Deep tunnelling of CD₃ in methyl fluoroformate

The CD₃ group of methyl fluoroformate (SMILES COC(=O)F), with the dihedral O–C–O–C near 0°, turns about its C–O bond. In cm⁻¹, on 2π-periodic functions,

H = −2.94 d²/dφ² + V, V = 362(1 − cos 3φ)/2 + 12(1 − cos 6φ)/2.

V was fitted to MP2/def2-TZVPP energies along a relaxed scan, and F = 2.94 comes from the reduced moment of inertia; the rounded numbers define H.

The ground state, of energy E₀, has period 2π/3. The lowest level whose state gains a phase exp(2πi/3) over that angle lies higher by δ. Bound δ without subtracting two energies. All claims are about this model, not about experiment.

Bounds on E₀, δ and the integrals M and R are rounded outwards (lower ones down, upper ones up), but the tabulated q± and ψ± to the nearest. Ratios, percentages and bounds on δ come from the printed numbers.

Put θ = 3φ, let ψ be the ground state, and write M = ∫ψ² dθ and R = ∫ψ⁻² dθ over one period. Write the other state as fψ, with f(θ + 2π) = exp(2πi/3)f(θ). Then δ = min 26.46∫ψ²|f′|²/∫ψ²|f|². Over any period f changes by √3|f|, so by Cauchy–Schwarz 3|f|² ≤ R∫ψ²|f′|², and δ ≥ 79.38/(MR). Since 4·12 < 362, V rises all the way from θ = 0 to π, and ψ falls. Now try f = 1 + (exp(2πi/3) − 1)t, with t(θ) = R⁻¹∫₀^θ ψ⁻². It has |f|² = 1 − 3t(1 − t), and ψ²t ≤ θ/R up to π, so ∫ψ²|f|² ≥ M − 3π²/R and δ ≤ 79.38/(MR − 3π²).

A rough E₀ is enough. With c = cos θ, exp(1.82c) has local energy 105.3539 − 132.8428c + 75.6461c² ≥ 47, which is Barta's lower bound. The state cos^6(θ/2) has ⟨c⟩ = 6/7 and energy 26.46·6²/44 + 362/14 + 12·13/(7·8) ≈ 21.65 + 25.86 + 2.79. So 47 ≤ E₀ ≤ 50.3.

Start at the barrier top with ψ = 1, ψ′ = 0, and follow ψ″ = qψ, q = (V − E₀)/26.46, into the well. By Sturm's comparison a larger q makes ψ larger. On 6 steps of 30°, use q₊ = (max V − 47)/26.46 or q₋ = (min V − 50.3)/26.46, with values of ψ± at each step's end:

θ | V | q₋ | q₊ | ψ₋ | ψ₊
180° to 150° | 362.0 to 340.8 | 10.98 | 11.90 | 2.92 | 3.13
150° to 120° | 340.8 to 280.5 | 8.700 | 11.10 | 14.1 | 17.7
120° to 90° | 280.5 to 193.0 | 5.393 | 8.825 | 53.3 | 88.9
90° to 60° | 193.0 to 99.5 | 1.859 | 5.518 | 139 | 342
60° to 30° | 99.5 to 27.2 | −0.8711 | 1.984 | 232 | 908
30° to 0° | 27.2 to 0.0 | −1.901 | −0.7464 | held | 1550

The first entries are cosh(3.313π/6) and cosh(3.450π/6). ψ₋ is held constant from the step on which it would turn down, since the true ψ keeps rising. Integrating exactly, M ≤ 2∫ψ₊² ≤ 2120000 and R ≤ 2∫ψ₋⁻² ≤ 0.607, which already proves δ ≥ 6.16×10⁻⁵ cm⁻¹. The table refines the steps, and its starred rows use 49.808 ≤ E₀ ≤ 49.809, from 11 plane waves and a Schur complement.

steps | M | R | δ | upper/lower | time
6 | [105000, 2120000] | [0.580, 0.607] | [6.16×10⁻⁵, 0.00131] | 21 | 2 ms
20 | [327000, 875000] | [0.5815, 0.5886] | [0.000154, 0.000418] | 2.7 | 2 ms
100 | [463000, 631000] | [0.5825, 0.5864] | [0.000214, 0.000295] | 1.38 | 10 ms
500 | [496000, 590000] | [0.5827, 0.5861] | [0.000229, 0.000275] | 1.20 | 60 ms
2500 | [503000, 582000] | [0.5828, 0.5861] | [0.000232, 0.000271] | 1.17 | 200 ms
2500* | [513600, 517200] | [0.585506, 0.585537] | [0.0002621, 0.0002640] | 1.0072 | 200 ms
20000* | [515170, 515640] | [0.5855191, 0.5855237] | [0.00026291, 0.00026319] | 1.0011 | 1.4 s

At 2500 steps the rough E₀ accounts for 95% of ln(upper/lower). In the end E₀ is known to 0.001 cm⁻¹ and δ to 2.8×10⁻⁷, or 0.11% of itself; subtraction would need both levels to 9 digits (uncertified, it gives 0.00026304). Half a tunnelling period of the CD₃ group in methyl fluoroformate is about 6.3×10⁻⁸ s. Mathieu's deep-well formula 158.76·√(2/π)·s^(3/4)·exp(−4√s), with s = 362/26.46 ≈ 13.6810 and the term 12(1 − cos 6φ)/2 ignored, gives 0.000338, or 1.29 times the lower bound.

Gaps and ratios use the printed bounds unless stated. Intermediate decimals and uncertified values are each rounded from full precision. The final bounds are the row with 20000 steps, and the worked staircase is the first row.